⁷³Kr in the p3/2–f5/2–p1/2 shell model with a quadrupole force

⁷³Kr is modelled as eight protons and nine neutrons outside an inert ⁵⁶Ni core, in the finite basis of the orbits 1p3/2, 0f5/2 and 1p1/2 at ε = 0, 0.8 and 1.1 MeV. They interact only through the force −0.05 MeV·(r₁r₂/b²)² P₂(cos θ₁₂) between distinct nucleons, for oscillator orbitals of length b. Bound the ground-state energy E, the lowest of 13,029 levels.

After allowing for any numerical error, bounds are rounded outwards (lower ones down, upper ones up). Gaps come from the printed numbers, and each set of other percentages is rounded to sum to 100%, counting any unlisted rest.

Diagonal elements of the interaction V, in MeV:
p3/2–p3/2, J = 0…3: −0.203, −0.041, 0.121, −0.041
p3/2–f5/2, J = 1…4: −0.174, 0.050, 0.101, −0.075 (T = 0) and −0.150, −0.004, 0.154, −0.041 (T = 1)
p3/2–p1/2, J = 1, 2: −0.203, −0.041 (T = 0) and 0.203, 0.041 (T = 1)
f5/2–f5/2, J = 0…5: −0.231, −0.152, −0.023, 0.096, 0.116, −0.083
f5/2–p1/2, J = 2, 3: 0.028, −0.140 (T = 0) and −0.028, 0.140 (T = 1)
p1/2–p1/2, J = 0, 1: 0, 0
Between J = 0 pairs in p3/2, f5/2, p1/2, V ≈ [−0.203, −0.049, −0.286; −0.049, −0.231, −0.242; −0.286, −0.242, 0].

Average over all determinants of protons (p3/2)⁴ (f5/2)⁴, neutrons (p3/2)⁴ (f5/2)⁵. Pair counts times means of the unrounded V, isospin 0 then 1, are 10·(−0.0405) + 18·0.0675 for p3/2–p3/2, 18·(−0.0100) + 54·0.0100 for p3/2–f5/2 and (35/3)·(−0.0331) + (73/3)·0.0463 for f5/2–f5/2. With Σε = 7.2, this centroid gives E ≤ 9.12.

H is the sum over 136 pairs of V + (ε₁ + ε₂)/16, whose lowest eigenvalues, with their (J, T), are at least −0.460 (0, 1), −0.443 (1, 0), −0.367 (1, 0), −0.307 (2, 0) and −0.289 (2, 1). So E ≥ 136·(−0.460) ≥ −62.56. By Sasaki's bound one pair state holds at most (17 − 1)/2 = 8 pairs, so filling the multiplets gives E ≥ 24·(−0.460) + 24·(−0.443) + 24·(−0.367) + 40·(−0.307) + 24·(−0.289) ≥ −49.70.

Minimizing ⟨H⟩ over two-body density matrices that obey necessary conditions gives a lower bound. Coupled to good angular momentum, the matrix has 63 entries, with ⟨T²⟩ ≥ 3/4. D, Q and G require ⟨O†O⟩ ≥ 0 for O = aa, a†a† and a†a, and T1 and T2 require ⟨O†O + OO†⟩ ≥ 0 for a†a†a† and a†a†a, in blocks labelled by the rank and isospin of O. Where a row's optimum clearly violates a block not yet imposed, one is named.
conditions | blocks, largest size | E ≥ | gap | violated eigenvalue | time
D | 10, 5 | −62.46 | 5087% | G(1, 0): −18 | 50 ms
DQ | 20, 5 | −0.06 | 565% | G(1, 0): −2.0 | 50 ms
DG | 22, 8 | 4.48 | 236% | Q(3, 0): −0.21 | 80 ms
DQG | 32, 8 | 6.39 | 98% | T2(1/2, 1/2): −0.16 | 0.1 s
+T1 | 45, 22 | 6.50 | 90% | T2(1/2, 1/2): −0.091 | 0.2 s
+T2 | 60, 66 | 6.87 | 63% | – | 1 s
From above, Hartree–Fock (0.1 s) gives 8.33 and diagonalization (13,029 states, 2 s) gives 7.74. So 6.87 ≤ E ≤ 7.74 MeV, with the lower bound from the +T2 row, whose own certificate isn't printed. Gaps to that upper bound are shares of 1.38 MeV, the trial state's gain below the centroid.

In the trial state, the DQG certificate's squares make up its gap of 1.35 MeV (G 59%, Q 41%). Of its 12 G blocks, these matter most. Listed, from unrounded values, are the lowest eigenvalue at the DQ optimum, the MeV lost if the block is dropped, its squares' value in the trial state, and the main transitions in its leading square.
block | eigenvalue | loss | value | transitions
(1, 0) | −1.95 | 1.2 | 0.16 | 55% p3/2→p3/2, 22% f5/2→p3/2, 19% f5/2→f5/2
(1, 1) | −0.61 | 0.29 | 0.20 | 45% f5/2→p3/2, 23% p1/2→p1/2, 17% f5/2→f5/2
(2, 0) | −1.88 | 0.14 | 0.07 | 74% p1/2→p3/2, 9% p3/2→p1/2, 6% f5/2→p3/2
(3, 0) | −1.39 | 0.12 | 0.05 | 60% p1/2→f5/2, 12% f5/2→p3/2, 11% f5/2→f5/2
(3, 1) | −0.40 | 0.10 | 0.17 | 73% p1/2→f5/2, 13% f5/2→f5/2, 7% f5/2→p1/2
(2, 1) | −0.32 | 0.064 | 0.11 | 67% p1/2→p3/2, 16% f5/2→p3/2, 9% f5/2→p1/2
(0, 1) | 0.31 | 0.013 | 0.01 | 61% p3/2→p3/2, 29% p1/2→p1/2, 10% f5/2→f5/2

The orbits' occupations (uncertified), and the number of pairs in the fullest J = 0 isotriplet, with I the total spin:
optimum | p3/2 | f5/2 | p1/2 | pairs | ⟨I²⟩
DQ | 6.71 | 8.73 | 1.56 | 17.87 | −168.3
DQG | 7.07 | 8.70 | 1.23 | 2.96 | 0.3
+T1 | 7.23 | 8.72 | 1.05 | 3.15 | 0.3
+T2 | 7.25 | 8.76 | 0.98 | 2.69 | 0.6
Hartree–Fock | 7.67 | 8.48 | 0.85 | 2.77 | 17.5
diagonalization | 7.60 | 8.55 | 0.86 | 2.87 | 8.8

With ⟨H⟩ ≤ 7.74 added, the last rung proves that the lowest state has, on average, 5.80 to 8.00 nucleons in p3/2, 7.07 to 10.19 in f5/2 and 0.11 to 2.53 in p1/2.